7 repelling beads joined by 9 springs

Classical beads a to g move in three dimensions. Each of the springs ab, af, bc, bg, cd, ce, de, ef, fg has the energy r²/2, and each of the 21 pairs of beads adds 1/r³, r being their distance. Springs can cross. Enclose the lowest energy E₀.

Bounds are rounded outwards (lower ones down, upper ones up), the best c down, and energies in other dimensions up. Gaps come from the printed bounds.

For any w > 0, 1/r³ ≥ m(w) − wr²/2 with m = (5/2)(w/3)^(3/5), and equality at w = 3/r⁵. Giving each pair a weight w leaves Σ m(w) plus a quadratic form in the positions, with the matrix Ω = L − L(w), where L is the springs' graph Laplacian and L(w) that of the weights. So Ω ⪰ 0 proves E₀ ≥ Σ m(w).

Equal weights. The degrees are 2, 3, 3, 2, 3, 3, 2, and det(λ − L) = λ(λ − 2)(λ² − 7λ + 11)(λ³ − 9λ² + 23λ − 14). Its lowest nonzero root, 0.8851, must cover the eigenvalue 7w of L(w), so w = 0.1264 (rounded down) and E₀ ≥ 7.85.

Paths. There are 9, 10, 2 pairs at graph distances D = 1, 2, 3. Try w = c/D⁵. By Cauchy–Schwarz a pair's r² is at most D times the sum of r² along a shortest path, so it loads each spring there by c/D⁴, shared equally among such paths. The loads, divided by c, are
bc ef: 1 + 4/16 + 1/81 = 1.2623
ab af bg fg: 1 + 2/16 + (1/2)/81 = 1.1312
ce: 1 + 2/16 = 1.125
cd de: 1 + 1/16 + 1/81 = 1.0748
Loads up to 1 keep Ω ⪰ 0, so c ≈ 0.7922. The unrounded c gives m ≈ 1.1245, 0.1406, 0.0416 and E₀ ≥ 11.60. Testing Ω directly allows c = 0.8637, for 12.22.

Free weights. E is convex in the Gram matrix of the beads, so its minimum in 6 dimensions is easy to find, and its unrounded distances give the best w, here rounded down.
pairs | D | r | w | m
ab af bg fg | 1 | 1.323 | 0.738 | 1.07771
bc ef | 1 | 1.355 | 0.656 | 1.00418
cd de | 1 | 1.269 | 0.911 | 1.22286
ce | 1 | 1.296 | 0.819 | 1.14720
ac ae cg eg | 2 | 2.154 | 0.0646 | 0.24992
ag | 2 | 1.735 | 0.191 | 0.47895
bd df | 2 | 2.576 | 0.0264 | 0.14609
be cf | 2 | 2.011 | 0.0911 | 0.30717
bf | 2 | 1.704 | 0.208 | 0.50409
ad dg | 3 | 3.078 | 0.0108 | 0.08545
Ω has the diagonal 0.193, 0.543, 0.394, 0.104, 0.394, 0.543, 0.193, and exact elimination finds only the positive pivots 0.193, 0.187, 0.02, 0.03, 0.005, 0.003. So E₀ ≥ 12.9722. Weights of 14 digits (<0.01 s) give 12.982156, and with the best of 150 descents in 3D,
12.982156 ≤ E₀ ≤ 12.982157.

Relative to the upper bound, the gap is 40% with equal weights, 11% with paths, 5.9% with the best c and under 0.0001% with free weights. The relaxed optimum spans 3 dimensions (numerically), with Σx² = 7.68, 2.29, 1.50 along its principal axes. The best energies found in 1D (21.6985) and in 2D (14.1058) obey the same bound.